Ground-state energy of a 1:2:1 mixture of point ions with Z = 1, 4 and 20 in 3 dimensions

Classical point ions of the species P, Q and R, with charges Z = 1, 4 and 20, fill space in the proportions 1:2:1. The pair energy is Z_i Z_j/r. A rigid background of charge density −1 neutralizes them, so a formula unit takes the volume 29. Bound E₀, the infimum of the energy per formula unit PQ₂R over all periodic arrangements, with any cell.

Bounds are rounded outwards (lower ones down, upper ones up). Gaps and other differences come from the printed bounds.

Spread each charge over a ball of radius a. That can only lower the repulsions, and the smeared system's field energy is nonnegative. Undoing the self-energy and the change in the background's attraction leaves −3Z²/(5a) − 2πZa²/5 per particle (Onsager, Lieb and Narnhofer). With one radius for all, the best volume is ΣZ²/ΣZ = 433/29, so a = 1.528 and E₀ ≥ −255.2 (bounds use the unrounded a). It's better to let each cover just the background that it neutralizes, which gives −0.9Z²/a:
species | a | bound per particle | number
P | 0.62035 | −1.4508 | 1
Q | 0.98475 | −14.6231 | 2
R | 1.6839 | −213.7907 | 1
The sum is E₀ ≥ −244.488.

Neutral crystals can coexist as thick slabs, and their energies add. The table gives Ewald energies per particle. It has the pure crystals and the best compounds tried (overall or for this composition), whose free parameters are tuned within a range.
formula | structure type | if unmixed | change | value, at most
P | bcc | – | – | −1.44423
Q | bcc | – | – | −14.55693
R | bcc | – | – | −212.82366
PR | rock salt | −107.13395 | −0.30 | −107.43867
PR | NiAs (c/a = 1.63) | −107.13395 | −0.30 | −107.43867
P₂Q | AlB₂ (c/a = 1.06) | −5.81513 | −0.014 | −5.82866
Q₂R | AlB₂ (c/a = 1.03) | −80.64584 | −0.25 | −80.89236
PQ₂R | Heusler | −60.84544 | 1.0 | −59.80000
P₂QR | Heusler | −57.56726 | −0.11 | −57.67987
P₁₃Q | NaZn₁₃ | −2.38085 | −0.0048 | −2.38563
Q₁₃R | NaZn₁₃ | −28.71884 | −0.060 | −28.77923
The lowest combination with the right composition is (1/27) PR + (26/27) Q₂R + (2/27) P₁₃Q, with E ≤ −244.121. Here PR is Fm-3m with a = 4.380, P at (0, 0, 0), R at (1/2, 1/2, 1/2). Here Q₂R is P6/mmm with a = 3.157 and c/a = 1.028, R at (0, 0, 0), Q at (1/3, 2/3, 1/2). Here P₁₃Q is Fm-3c with a = 5.143, Q at (1/4, 1/4, 1/4), P at (0, 0, 0) and (0, 0.181, 0.119). This state is 0.367 above the better smearing bound. Overlaps account (from unrounded values) for 0.3% (P–P), 0.1% (P–Q), under 0.1% (P–R), 0.6% (Q–Q), 17.9% (Q–R) and 5.5% (R–R), and field energy for the rest.

More generally, replace each pair energy by a smooth h_ij(r) that is no larger. If the matrix of Fourier transforms ĥ_ij(k) is positive semidefinite, the sum of h over all pairs and self-pairs is a sum of squares over k, so keeping k = 0 alone gives E₀ ≥ [Σ n_i n_j ∫(h_ij − v_ij)/29 − Σ n_i h_ii(0)]/2, where n = 1, 2, 1 and v_ij is the true pair energy. A semidefinite program takes h_ij as a Gaussian-smoothed pair energy plus a polynomial in r² times a Gaussian, and interval arithmetic verifies it. Its dual is the relaxed optimum, a set of neighbour shells (uncertified, and counted only above 0.02 neighbours) that no crystal need have. The uniform balls aren't among these functions, which is why a low degree can do worse. The table has the nearest shell of the pairs with R. Gaps are relative to the size of the upper bound.
method | R around P | R around Q | R around R | lower bound | gap | seconds (per Gaussian width)
one radius | – | – | – | −255.2 | 4.5% | –
own radii | – | – | – | −244.488 | 0.15% | –
degree 3 | 2.44 at 2.27 | 0.78 at 2.64 | 43.4 at 3.55 | −246.23 | 0.86% | 0.5
degree 7 | 4.83 at 2.16 | 5.34 at 2.49 | 8.38 at 3.17 | −244.340 | 0.090% | 0.8
degree 15 | 5.16 at 2.14 | 4.67 at 2.48 | 8.33 at 3.15 | −244.232 | 0.045% | 1.5
degree 25 | 5.17 at 2.14 | 4.75 at 2.48 | 8.21 at 3.15 | −244.226 | 0.043% | 3.8
So −244.226 ≤ E₀ ≤ −244.121. For comparison, PR has 12 P around P at 3.10, 6 R around P at 2.19 and 12 R around R at 3.10; Q₂R has 3 Q around Q at 1.82, 6 R around Q at 2.44 and 6 R around R at 3.16; P₁₃Q has 1.85 P around P at 1.08, 1.85 Q around P at 1.49 and 6 Q around Q at 2.57.

Do the species mix? For one species with Z = 1 at density 1, the same method proves an energy ε of at least −1.448107 per particle. By scaling, a fully separated state, whatever its crystals, has E ≥ Σ n Z^(5/3) ε ≥ −244.035, and the pure crystals above give E ≤ −243.381. The combination above is lower, so mixing saves between 0.086 and 0.845 per formula unit.